Temple's bound with a proved gap for a 12-site piece of the triangular lattice in the Hubbard model

The sites, with one orbital each, lie on a triangular grid:

       1
     2
   3   4   5   6
 7   8   9      10
          11  12

The 17 nearest-neighbour bonds are 1–2–3–4–5–6, 7–8–9, 11–12, 2–4, 3–7, 3–8, 4–8, 4–9, 5–9, 6–10, 9–11 and 10–12. The Hamiltonian is H = −t Σ hᵢⱼ + U Σ nᵢ↑nᵢ↓, where hᵢⱼ = Σσ (c†ᵢσ cⱼσ + h.c.) hops along a bond. Here t = 1 and U = 3, so energies are in units of t.

With four electrons and total spin 0, this finite lattice model has 1,716 multiplets, with energies E₀ ≤ E₁ ≤ …. We bound E₀ from both sides, using only products of the Hamiltonian with vectors.

Bounds are rounded outwards: lower ones (including Temple's ρ) down, and upper ones (the mean energies) up. Differences and percentages come from the printed numbers.

Temple's inequality says that a state with mean energy m and variance σ² gives E₀ ≥ m − σ²/(ρ − m), provided that m < ρ ≤ E₁. It follows from ⟨(H − E₀)(H − ρ)⟩ ≥ 0. A Ritz value for E₁ is an upper bound, so it can't serve as ρ. But the repulsion is positive, so no level Eⱼ falls as U grows, and at U = 0 all are known. The one-electron levels are −3.5333, −1.9308, −1.2039, −1.1435, −0.9279, 0.1751, 0.5248, 0.9215, 1.3893, 1.6715, 1.8546 and 2.2025. Listing their occupations from the lowest up, the free singlets begin:

level | occupations | energy
E₀ | 22 | −10.9282
E₁ | 211 | −10.2013
E₂ | 2101 | −10.1409
E₃ | 21001 | −9.9253
E₄ | 202 | −9.4744
E₅ | 2011 | −9.4140

The free E₁ gives ρ = −10.202, but at U = 3 the best trial state has m = −10.145173, which is above it. So start from E₄ ≥ −9.475 and raise U in steps, with the start and the steps planned from the numerical low spectrum up to the final U. Eⱼ ≥ x means that at most j levels lie below x, so finding i of them in a window under x leaves at most j − i below the window, there and at all larger U. Residuals verify each value to 10⁻⁴ (0.04 s in all, without the planning).

U | known | eigenvalues found below that | conclusion
1.1 | E₄ ≥ −9.475 | −9.4917 | E₃ ≥ −9.492
1.7 | E₃ ≥ −9.492 | −9.4962 | E₂ ≥ −9.497
2.4 | E₂ ≥ −9.497 | −9.5026 | E₁ ≥ −9.503

So ρ = −9.503 is valid at U = 3, whereas such a chain from E₂ or E₃ is estimated to end near −10.16 or −9.99. The trial states are Lanczos vectors grown from the free ground singlet, which has Σ⟨nᵢ↑nᵢ↓⟩ = 0.0004 + 0.0165 + 0.0684 + 0.0646 + 0.0371 + 0.0243 + 0.0114 + 0.0420 + 0.0503 + 0.0262 + 0.0187 + 0.0234 = 0.3833, and so m ≈ −10.9282 + 3×0.3833. The tridiagonal matrix begins with −9.78, −1.07, −1.10, 2.93, 0.64 on its diagonal and 1.62, 3.18, 5.95, 5.54 beside it. Lehmann's bound is Temple's for the vector of the same Krylov space that makes it highest. Widths are shares of the 0.367 that m gains in all.

Lanczos steps | m ≥ E₀ | σ² | ρ − m | Temple | width | Lehmann | width
0 | −9.7779 | 2.64 | 0.2749 | −19.4 | 2622% | −19.4 | 2622%
1 | −10.070 | 0.319 | 0.567 | −10.64 | 155% | −10.58 | 139%
2 | −10.110 | 0.177 | 0.607 | −10.41 | 82% | −10.29 | 49%
3 | −10.131 | 0.0716 | 0.628 | −10.25 | 32% | −10.197 | 18%
4 | −10.141 | 0.0206 | 0.638 | −10.174 | 9.0% | −10.162 | 5.7%
6 | −10.14439 | 0.00242 | 0.64139 | −10.1482 | 1.0% | −10.1468 | 0.66%
8 | −10.14495 | 0.000837 | 0.64195 | −10.1463 | 0.37% | −10.14547 | 0.14%
10 | −10.145129 | 0.000186 | 0.642129 | −10.14542 | 0.079% | −10.14525 | 0.033%
12 | −10.145165 | 0.000031 | 0.642165 | −10.145214 | 0.013% | −10.145189 | 0.0065%
15 | −10.145173 | 0.0000040 | 0.642173 | −10.145180 | 0.0019% | −10.145177 | 0.0011%

Taking E₀ ≈ −10.145173, after two steps the upper bound is off by 0.035 and Temple's by 0.26. The inequality allows the admixed states to sit at ρ, 0.642 above E₀, while their typical excitation energy σ²/(m − E₀) is 0.177/0.035 ≈ 5.1. The numerical E₁ ≈ −9.399 in place of ρ would narrow Temple's last bracket by a factor of 1.16. Temple's last bound is −10.145180, and Lehmann's best gives −10.145177 ≤ E₀ ≤ −10.145173. This singlet is nondegenerate, with the next at least 0.642173 higher.